When does the tail 1/r⁶ + 1/r⁹ outside a hard core first bind in four dimensions, ℓ = 0? Pointwise and averaged bounds

Take H = −∇² − g v(r) (ħ = 1, mass ½) in the continuum in four dimensions, with v(r) = 1/r⁶ + 1/r⁹ outside a hard core at r = 1, where the wavefunction vanishes. Bound states with ℓ = 0 appear at g = g₁, g₂, …. Write the radial function at zero energy as f/r², and bound g₁ by iterating from f₀ = 1 − 1/r. Compare the start 1 − 1/r⁴, and the case of ℓ = 1.

Bounds are rounded outwards (lower ones down, upper ones up), and Temple's parameter ρ is rounded down. Errors and gaps come from the printed numbers.

Let h = Gf be the bounded solution of −h″ + h′/r = v f with h(1) = 0. G has a positive kernel and eigenvalues 1/gⱼ, so g₁ lies between the extremes of f/Gf for any positive f (Collatz–Wielandt). Put fₙ₊₁ = Gfₙ.

v f₀ = 1/r⁶ − 1/r⁷ + 1/r⁹ − 1/r¹⁰
f₁ = 83/5040 − 1/(24r⁴) + 1/(35r⁵) − 1/(63r⁷) + 1/(80r⁸)
f₀/f₁ has an interior minimum just above 26.2 at r ≈ 1.2, and has its maximum 1/(83/5040) = 5040/83 ≈ 60.723 at r = ∞. Then f₂, f₃ and f₄ are found in the same way, but not written out.

G is symmetric, so aᵢ₊ⱼ = ∫₁^∞ v fᵢ fⱼ dr/r depends only on i + j, and each aₖ/aₖ₊₁ is a Rayleigh quotient above g₁.
a₀ = 1/6 − 2/7 + 1/8 + 1/9 − 1/5 + 1/11 = 221/27720 ≈ 0.007972583
a₁ ≈ 0.00027466335, a₀/a₁ = 30769830/1060051 ≈ 29.02674
a₂ ≈ 9.5721742×10⁻⁶, a₁/a₂ ≈ 28.69394
a₃ ≈ 3.3436711×10⁻⁷, a₂/a₃ ≈ 28.62774
a₄ ≈ 1.1685941×10⁻⁸, a₃/a₄ ≈ 28.61277

Temple's inequality needs a number ρ ≤ g₂. Here Tr G = ∫₁^∞ r v (1 − 1/r²) dr/2 = 29/504 ≈ 0.057540, so g₁ ≤ a₁/a₂ ≤ 28.7 gives g₂ ≥ 1/(29/504 − 1/28.7) ≥ 44. With ρ = 44, g₁ ≥ (ρaₖ₊₁ − aₖ)/(ρaₖ₊₂ − aₖ₊₁) if the numerator is positive, and k = 0 gives about 0.00411260/0.000146512. The row for fₙ gives the extremes of fₙ₋₁/fₙ, and then Temple's lower and Rayleigh's upper bound from the unrounded moments up to a₂ₙ, each pair with its relative gap.

iterate | least ratio | greatest | gap/g₁ | Temple | Rayleigh | gap/g₁
f₁ | 26.2 | 60.8 | 121% | 28.07 | 28.694 | 2.2%
f₂ | 27.80 | 30.8 | 10% | 28.584 | 28.6128 | 0.10%
f₃ | 28.34 | 29.00 | 2.3% | 28.6066 | 28.60831 | 0.0060%
f₄ | 28.535 | 28.695 | 0.56% | 28.607934 | 28.608036 | 0.00036%

A validated node count gives 28.6080172 < g₁ < 28.6080173, and g₂ ≈ 114.3. Measured from the middle of that interval, the last step divided the least ratio's error by 3.7 and Rayleigh's by 16. Knowing g₂ ≥ 114 would raise Temple's bound at f₂ to 28.60775, and cut its error from 0.084% to 0.00093%.

Starting instead from f₀ = 1 − 1/r⁴:
v f₀ = 1/r⁶ + 1/r⁹ − 1/r¹⁰ − 1/r¹³
f₁ = 27421/720720 − 1/(24r⁴) − 1/(63r⁷) + 1/(80r⁸) + 1/(143r¹¹)
f₀/f₁ has its minimum 1/(27421/720720) = 720720/27421 ≈ 26.284 at r = ∞, and has its maximum, from the slopes, 4/(59/585) = 2340/59 ≈ 39.661 at r = 1. Indeed f₀ − (720720/27421)f₁ = z⁴(1 − z)(2609 + 2609z + 2609z² + 14049z³ + 5040z⁴ + 5040z⁵ + 5040z⁶)/27421 ≥ 0, with z = 1/r. Then f₂ is found in the same way, but not written out.
a₀ = 1/6 + 1/9 − 1/5 − 2/13 + 1/14 + 1/17 = 3772/69615 ≈ 0.05418372
a₁ = 1226273/651596400 ≈ 0.001881952, a₀/a₁ = 35305920/1226273 ≈ 28.79124
a₂ ≈ 0.00006568760, a₁/a₂ ≈ 28.65003
So a₁/a₂ gives g₁ ≤ 28.651, an error of 0.15% instead of 0.30%, and f₁/f₂ lies between 27.86 and 30.0, a gap of 7.5% instead of 10%.

For ℓ = 1, the radial function is f/r³, −h″ + 3h′/r = v f with h(1) = 0, and aᵢ₊ⱼ = ∫₁^∞ v fᵢ fⱼ dr/r³. From f₀ = 1 − 1/r:
v f₀ = 1/r⁶ − 1/r⁷ + 1/r⁹ − 1/r¹⁰
f₁ = 643/55440 − 1/(32r⁴) + 1/(45r⁵) − 1/(77r⁷) + 1/(96r⁸)
f₀/f₁ has an interior minimum just above 39.1 at r ≈ 1.2, and has its maximum 1/(643/55440) = 55440/643 ≈ 86.221 at r = ∞. Then f₂ is found in the same way, but not written out.
a₀ = 1/8 − 2/9 + 1/10 + 1/11 − 1/6 + 1/13 = 203/51480 ≈ 0.003943279
a₁ ≈ 0.000095842829, a₀/a₁ = 363514536/8835353 ≈ 41.14318
a₂ ≈ 2.3393804×10⁻⁶, a₁/a₂ ≈ 40.96932
a₃ ≈ 5.7148793×10⁻⁸, a₂/a₃ ≈ 40.93490
a₄ ≈ 1.3963621×10⁻⁹, a₃/a₄ ≈ 40.92692
Tr G² = 26017/39029760 ≈ 0.00066659 and g₁ ≤ a₁/a₂ ≤ 40.97 allow ρ = 118. Temple's quotient at f₂ is about (4.40418×10⁻⁶)/(1.07622×10⁻⁷), so the moments give 40.9226 ≤ g₁ ≤ 40.9270, while f₁/f₂ lies between 40.46 and 43.9. These gaps are 0.011% and 8.4% of the node count's g₁ ≈ 40.924.